Ground-state bootstrap of two planar rotors with chiral coupling

The angles φⱼ have period 2π, and nⱼ = −i ∂/∂φⱼ has no cut-off. H = 0.5n₁² + n₂² + V, with
  V = −6 cos φ₁ + 2 sin(φ₁ − φ₂).
Bound the ground energy E₀ on both sides.

Bounds, including derived ones, are rounded outwards (lower ones down, upper ones up). Gaps and growth factors come from the printed numbers.

The ground state is invariant under (φ₁, φ₂) → (−φ₁, −φ₂ + π). For an angle θ, write i[H, θ] = 2κm with [θ, m] = i, and V′ = i[m, V]. The stationarity of m sin tθ is the recursion 2κt⟨m cos tθ m⟩ = ⟨V′ sin tθ⟩ − ½κt³⟨cos tθ⟩. For instance, at t = 1:
  θ = φ₁: κ = 0.5, m = n₁, V′ = 6 sin φ₁ + 2 cos(φ₁ − φ₂)
    ⟨m cos θ m⟩ = 3 − 0.25⟨cos φ₁⟩ + ⟨sin φ₂⟩ − 3⟨cos 2φ₁⟩ + ⟨sin(2φ₁ − φ₂)⟩
  θ = φ₁ − φ₂: κ = 1.5, m = (n₁ − 2n₂)/3, V′ = 2 sin φ₁ + 2 cos(φ₁ − φ₂)
    ⟨m cos θ m⟩ = (4⟨cos φ₂⟩ − 3⟨cos(φ₁ − φ₂)⟩ − 4⟨cos(2φ₁ − φ₂)⟩ + 4⟨sin(2φ₁ − 2φ₂)⟩)/12

For a real periodic F, H is the local energy ε = (H exp F)/exp F plus a positive form in the operators ∂ⱼ − ∂ⱼF. Take
  F = 2 cos φ₁ − 0.5 sin(φ₁ − φ₂)
  ∂₁F = −2 sin φ₁ − 0.5 cos(φ₁ − φ₂)
  ∂₂F = 0.5 cos(φ₁ − φ₂)
  ε = −1.1875 − 5 cos φ₁ − 0.5 sin φ₂ + cos 2φ₁ + 1.25 sin(φ₁ − φ₂) − 0.5 sin(2φ₁ − φ₂) − 0.1875 cos(2φ₁ − 2φ₂)
A sum of squares proves ε ≥ −6.29, so E₀ ≥ −6.29. With more harmonics,
  F = 2.91 cos φ₁ + 0.42 sin φ₂ − 0.17 cos 2φ₁ − 0.52 sin(φ₁ − φ₂) + 0.01 sin(2φ₁ − φ₂) + 0.03 cos(2φ₁ − 2φ₂)
  ε = −2.439775 − 4.2583 cos φ₁ − 0.3412 sin φ₂ + 1.781225 cos 2φ₁ + 0.0884 sin(φ₁ + φ₂) + 1.1441 sin(φ₁ − φ₂) − 0.078 cos 2φ₂ − 0.4947 cos 3φ₁ − 0.7518 sin(2φ₁ − φ₂) − 0.3057 cos(φ₁ − 2φ₂) + 0.0289 cos 4φ₁ + 0.1175 sin(3φ₁ − φ₂) − 0.0186 cos(2φ₁ − 2φ₂) − 0.0034 sin(4φ₁ − φ₂) + 0.0977 cos(3φ₁ − 2φ₂) − 0.0252 sin(2φ₁ − 3φ₂) − 0.01035 cos(4φ₁ − 2φ₂) − 0.0468 sin(3φ₁ − 3φ₂) + 0.0012 sin(4φ₁ − 3φ₂) + 0.0027 cos(4φ₁ − 4φ₂)
Now ε ≥ −5.9, so E₀ ≥ −5.9.

At level L, an operator O combines products of up to L of V's exponentials, and of up to L − 1 with one nⱼ. Every state has ⟨O†O⟩ ≥ 0, and the ground state is stationary and has ⟨O†[H, O]⟩ ≥ 0 too. The least and greatest ⟨H⟩ that they allow bound E₀, by exactly checked semidefinite duals. The gap is from the lower bound to the best trial energy, relative to the zero-point energy, E₀ − min V ≈ 2.21.

L | operators | lower, from ⟨O†O⟩ alone | lower | upper | gap | seconds
1 | 7 | −5.99 | −5.95 | none | 0.072 | 0.06
2 | 23 | −5.807 | −5.7959 | −5.34 | 0.0021 | 0.2
3 | 51 | −5.7950 | −5.791358 | −5.747 | 2.0×10⁻⁵ | 1
4 | 91 | −5.7925 | −5.79131341 | −5.771 | 2.7×10⁻⁷ | 7

Trial states give E₀ ≤ −5.735 (a product state) and E₀ ≤ −5.79131282 (all |nⱼ| ≤ 15). The bootstrap's upper bound can't pass about −5.7834, the ground energy with n shifted by (0.5, 0.5), whose commutators are the same. With constraints left out at level 2:

restriction | lower | distance from the best trial energy grows by
no exponential multiplies an nⱼ | −5.828 | ×8.0
only multiples of one term's angle | −5.7977 | ×1.4
⟨O†[H, O]⟩ ≥ 0 only at level 1, stationarity kept | −5.807 | ×3.4
no product of two exponentials | −5.814 | ×4.9
no new operator uses φ₁ | −5.841 | ×11

The constraints bound other means too. The last two columns are uncertified.

mean of | certified at level 2, with ⟨H⟩ ≤ the trial energy | an optimum of ⟨O†O⟩ ≥ 0 at level 1 | product state
sin(φ₁ − φ₂) | [−0.713, −0.693] | −0.72 | −0.66
cos φ₁ | [0.9009, 0.9022] | 0.90 | 0.91
n₁² | [1.2771, 1.2840] | 1.12 | 1.30
n₁n₂ | [−0.1696, −0.1598] | −0.11 | 0 within 10⁻⁴
n₂² | [0.366, 0.405] | 0.29 | 0.39

O = −sin φ₁ + 0.6 cos(φ₁ − φ₂) has zero mean, ⟨O[H, O]⟩ ≤ 0.378 and ⟨O²⟩ ≥ 0.209, so E₁ − E₀ ≤ 1.809 (diagonalization gives 1.447). The harmonic approximation min V + ½Σω, with min V ≈ −8 and ω ≈ 1.59, 3.08, gives −5.665, which is provably too high.